A ring of 19 squares around 1/2 of a flux quantum

· A B C D ·
E F G H I J
K L ○ ○ ○ M
N O P Q R S

A flux f = 1/2 threads the hole ○, and the lettered unit squares are field-free, with Neumann walls. Bound the lowest eigenvalue λ₁ of the continuum magnetic Laplacian.

Bounds, including those on the difference between two levels, are rounded outwards (lower ones down, upper ones up). Gaps and that difference come from the printed bounds.

For an upper bound, let ψ have constant modulus, and let its phase change only across the strips from the hole to the outside: M, P, Q and R of length 1; BG, CH, DI and KL of length 2. They add like resistors, to Σ1/length = 6, so λ₁ ≤ π²/(19×6) ≤ 0.0866.

From below, split ψ into its means on the squares and a remainder, which costs at least π². That gives 1/λ₁ ≤ 1/a + 1/π², where a is the lowest level of the squares' graph Laplacian, with the phase π on OP. Less 0.0351, that matrix has these Gaussian pivots:

square | neighbours | diagonal | pivot
A | B F | 1.9649 | 1.965
B | A C G | 2.9649 | 2.456
C | B D H | 2.9649 | 2.558
D | C I | 1.9649 | 1.574
E | F K | 1.9649 | 1.965
F | A E G L | 3.9649 | 2.821
G | B F H | 2.9649 | 1.924
H | C G I | 2.9649 | 1.670
I | D H J | 2.9649 | 1.261
J | I M | 1.9649 | 1.172
K | E L N | 2.9649 | 2.290
L | F K O | 2.9649 | 1.556
M | J S | 1.9649 | 1.061
N | K O | 1.9649 | 1.293
O | L N P | 2.9649 | 0.789
P | O Q | 1.9649 | 0.698
Q | P R | 1.9649 | 0.532
R | Q S | 1.9649 | 0.084
S | M R | 1.9649 | 0.051

All 19 are positive, so a > 0.0351 and λ₁ ≥ 0.0349. On Crouzeix–Raviart triangles of diameter h:

h | edges | Liu's bound | linear Ritz | gap/Ritz | time
1 | 128 | 0.0384 | 0.0457 | 16% | 20 ms
1/2 | 484 | 0.0402 | 0.0432 | 6.9% | 40 ms
1/4 | 1880 | 0.0410 | 0.0423 | 3.1% | 90 ms
1/8 | 7408 | 0.04139 | 0.04186 | 1.1% | 0.4 s

Given Liu's bound on a higher level, Lehmann–Goerisch with quartic elements encloses two.

f | graph bound | given | λ₁ | λ₂ | strips' bound
1/12 | 0.00140 | λ₃ ≥ 0.3 | 0.001665 to 0.001666 | 0.2184 to 0.2185 | π²/4104 ≤ 0.00241
1/6 | 0.00558 | λ₃ ≥ 0.34 | 0.006601 to 0.006602 | 0.1853 to 0.1854 | π²/1026 ≤ 0.00962
1/4 | 0.0122 | λ₃ ≥ 0.382 | 0.01458 to 0.01459 | 0.1543 to 0.1544 | π²/456 ≤ 0.0217
1/3 | 0.0210 | λ₃ ≥ 0.423 | 0.02499 to 0.02500 | 0.1272 to 0.1273 | 2π²/513 ≤ 0.0385
5/12 | 0.0303 | λ₃ ≥ 0.457 | 0.03595 to 0.03596 | 0.1062 to 0.1063 | 25π²/4104 ≤ 0.0602
1/2 | 0.0349 | λ₃ ≥ 0.471 | 0.04162 to 0.04163 | 0.09718 to 0.09720 | π²/114 ≤ 0.0866

At f = 1/2 they avoid crossing by 0.0555 to 0.0556, and the lower quartic state has these probabilities, in percent and uncertified:

  · 8.1 7.8 7.1 6.2   ·
7.8 7.8 7.6 6.9 5.3 3.5
7.2 6.7   ○   ○   ○ 1.6
6.6 5.4 3.0 0.9 0.1 0.4